The first gap of a non-separable two-dimensional optical lattice, without searching the zone

An atom in the infinite continuum has H = −(∂x² + 1.5∂y²) + V, of period 2π in each coordinate, with

V = −0.4 C₁ − 0.6 C₂ − 0.6 C₃ − 0.5 C₄ + 0.8 C₅
C₁ = cos x
C₂ = cos y
C₃ = cos 2x
C₄ = cos x cos y
C₅ = cos x cos 2y

All quantities are dimensionless, and Eₙ(k) is the nth Bloch level. Bound Δ = min E₂(k) − max E₁(k).

Bounds are rounded outwards (lower ones down, upper ones up). Percentages and bounds on Δ come from the printed numbers.

First compare with separable potentials. For factors in [−1, 1], a product falls short of 1 by at most the sum of their shortfalls, and is at most the mean of their squares. Both bounds are exact at the origin:

−1 + cos x + cos y ≤ C₄ ≤ 1/2 + (1/4) cos 2x + (1/4) cos 2y
−1 + cos x + cos 2y ≤ C₅ ≤ 1/2 + (1/4) cos 2x + (1/4) cos 4y
V ≥ V₋ = −1.05 + 0.4 cos x − 0.725 cos 2x − 0.6 cos y + 0.675 cos 2y
V ≤ V₊ = 0.9 − 0.9 cos x − 0.4 cos 2x − 1.1 cos y + 0.2 cos 4y

Their bands are sums of one-dimensional bands, whose edges are periodic or antiperiodic levels. Leaving out the constants:

axis | V₋: band 1 starts above | V₋: band 2 starts above | V₊: band 1 ends below
x | −0.183 | 0.415 | −0.376
y | −0.121 | 0.523 | −0.259

So E₁ ≤ 0.9 − 0.376 − 0.259 = 0.265 and, exciting along x, E₂ ≥ −1.05 + 0.415 − 0.121 = −0.756. These bounds overlap, so they don't decide whether there is a gap.

Next put walls at x, y = ±π. Every Bloch state is allowed by free (Neumann) walls, and every state within hard (Dirichlet) walls obeys any Bloch condition. So at all k, E₂ is at least the second free level N₂, and E₁ at most the first hard level D₁. The box's states separate by parity. Term by term V ≥ −(0.4×1 + 0.6×1 + 0.6×1 + 0.5×1 + 0.8×1) = −2.9, and subdividing the cell proves V ≥ v = −1.99.

The factor cosⁿ(x/2) vanishes on the walls, and has ⟨−∂x²⟩ = n²/(8n − 4) and ⟨cos hx⟩ = n!²/[(n − h)!(n + h)!]. The product with n = 3 and 1 has kinetic energy 9/20 + 3/8, and ⟨C₁⟩ = 3/4, ⟨C₂⟩ = 1/2, ⟨C₃⟩ = 3/10, ⟨C₄⟩ = 3/8 and ⟨C₅⟩ = 0. So D₁ ≤ −0.142.

N₂ is the least of the second all-even free level and the other parities' lowest ones. To see how one is bounded, take the lowest that is odd only in x.

function | kinetic energy t | mean square
f₁ = sin(x/2) | 0.25 | 1/2
f₂ = sin(x/2) cos y | 1.75 | 1/4
f₃ = sin(3x/2) | 2.25 | 1/2
f₄ = sin(3x/2) cos y | 3.75 | 1/4
f₅ = sin(5x/2) | 6.25 | 1/2
f₆ = sin(x/2) cos 2y | 6.25 | 1/4
f₇ = sin(5x/2) cos y | 7.75 | 1/4
f₈ = sin(3x/2) cos 2y | 8.25 | 1/4
f₉ = sin(x/2) cos 3y | 13.75 | 1/4
f₁₀ = sin(3x/2) cos 3y | 15.75 | 1/4

C₁f₁ = −(1/2) f₁ + (1/2) f₃
C₂f₁ = f₂
C₃f₁ = −(1/2) f₃ + (1/2) f₅
C₄f₁ = −(1/2) f₂ + (1/2) f₄
C₅f₁ = −(1/2) f₆ + (1/2) f₈
Vf₁ = 0.2 f₁ − 0.35 f₂ + 0.1 f₃ − 0.25 f₄ − 0.3 f₅ − 0.4 f₆ + 0.4 f₈
C₁f₂ = −(1/2) f₂ + (1/2) f₄
C₂f₂ = (1/2) f₁ + (1/2) f₆
C₃f₂ = −(1/2) f₄ + (1/2) f₇
C₄f₂ = −(1/4) f₁ + (1/4) f₃ − (1/4) f₆ + (1/4) f₈
C₅f₂ = −(1/4) f₂ + (1/4) f₄ − (1/4) f₉ + (1/4) f₁₀
Vf₂ = −0.175 f₁ − 0.125 f₃ + 0.3 f₄ − 0.175 f₆ − 0.3 f₇ − 0.125 f₈ − 0.2 f₉ + 0.2 f₁₀

Orthogonal to f₁ and f₂, H ≥ t + v ≥ 2.25 − 1.99 = 0.26. So E = 0.2 is a lower bound if the Schur complement of H − E on f₁ and f₂ is nonnegative. Each other function lowers that by at most the product of its couplings over t + v − E, which leaves 1/2 × [[a, b], [b, c]], with
a = 0.25 − 0.01/0.06 − 0.03125/1.56 − 0.17/4.06 − 0.08/6.06 ≥ 0.008
c = 0.775 − 0.015625/0.06 − 0.045/1.56 − 0.0153125/4.06 − 0.045/5.56 − 0.0078125/6.06 − 0.02/11.56 − 0.02/13.56 ≥ 0.469
|b| = |−0.175 + 0.0125/0.06 + 0.0375/1.56 − 0.035/4.06 + 0.025/6.06| ≤ 0.053
As a > 0 and ac ≥ b², this level is at least 0.2. That is above the −0.756 from V₋.

In large bases of sines and cosines, Ritz's method and a Schur complement, with V ≥ −1.99 on the omitted functions, give:

walls | first function | its energy | lowest level | second level
free | 1 | 0 | [−0.370, −0.369] | [0.686, 0.687]
free | sin(y/2) | 0.675 | [0.454, 0.455] | –
free | sin(x/2) | 0.45 | [0.35698, 0.35699] | –
free | sin(x/2) sin(y/2) | 1 | [0.928, 0.929] | –
hard | cos(x/2) cos(y/2) | 0 | [−0.19929, −0.19928] | –

So N₂ ≥ 0.35698, from the sin(x/2) level, D₁ ≤ −0.19928, and Δ ≥ 0.55626. Conversely, E₂ ≤ 0.35699 at k = (1/2, 0) and E₁ ≥ −0.19929 at (1/2, 1/2), so Δ ≤ 0.55628. Reflected in the walls, a box's states are Bloch states, and here the walls lose nothing within the precision. Smaller bases, with at least one function for each level, fall short of that upper bound on Δ as follows.

kinetic energy up to | free functions | N₂ ≥ | D₁ ≤ | Δ ≥ | relative shortfall | time
1 | 5 | −0.63 | 0.01 | −0.64 | 215% | 32 ms
2.5 | 10 | 0.27 | 0.01 | 0.26 | 53% | 64 ms
5 | 17 | 0.339 | −0.168 | 0.507 | 8.9% | 37 ms
10 | 33 | 0.3569 | −0.1945 | 0.5514 | 0.88% | 27 ms
20 | 60 | 0.35697 | −0.19922 | 0.55619 | 0.016% | 61 ms
40 | 117 | 0.35698 | −0.19927 | 0.55625 | 0.0054% | 0.2 s

Moving one pair of walls to 0 and 2π gives N₂ ≥ −0.317 and D₁ ≤ 0.58 for x; N₂ ≥ −0.243 and D₁ ≤ 0.551 for y. Each of these fails to separate the bands.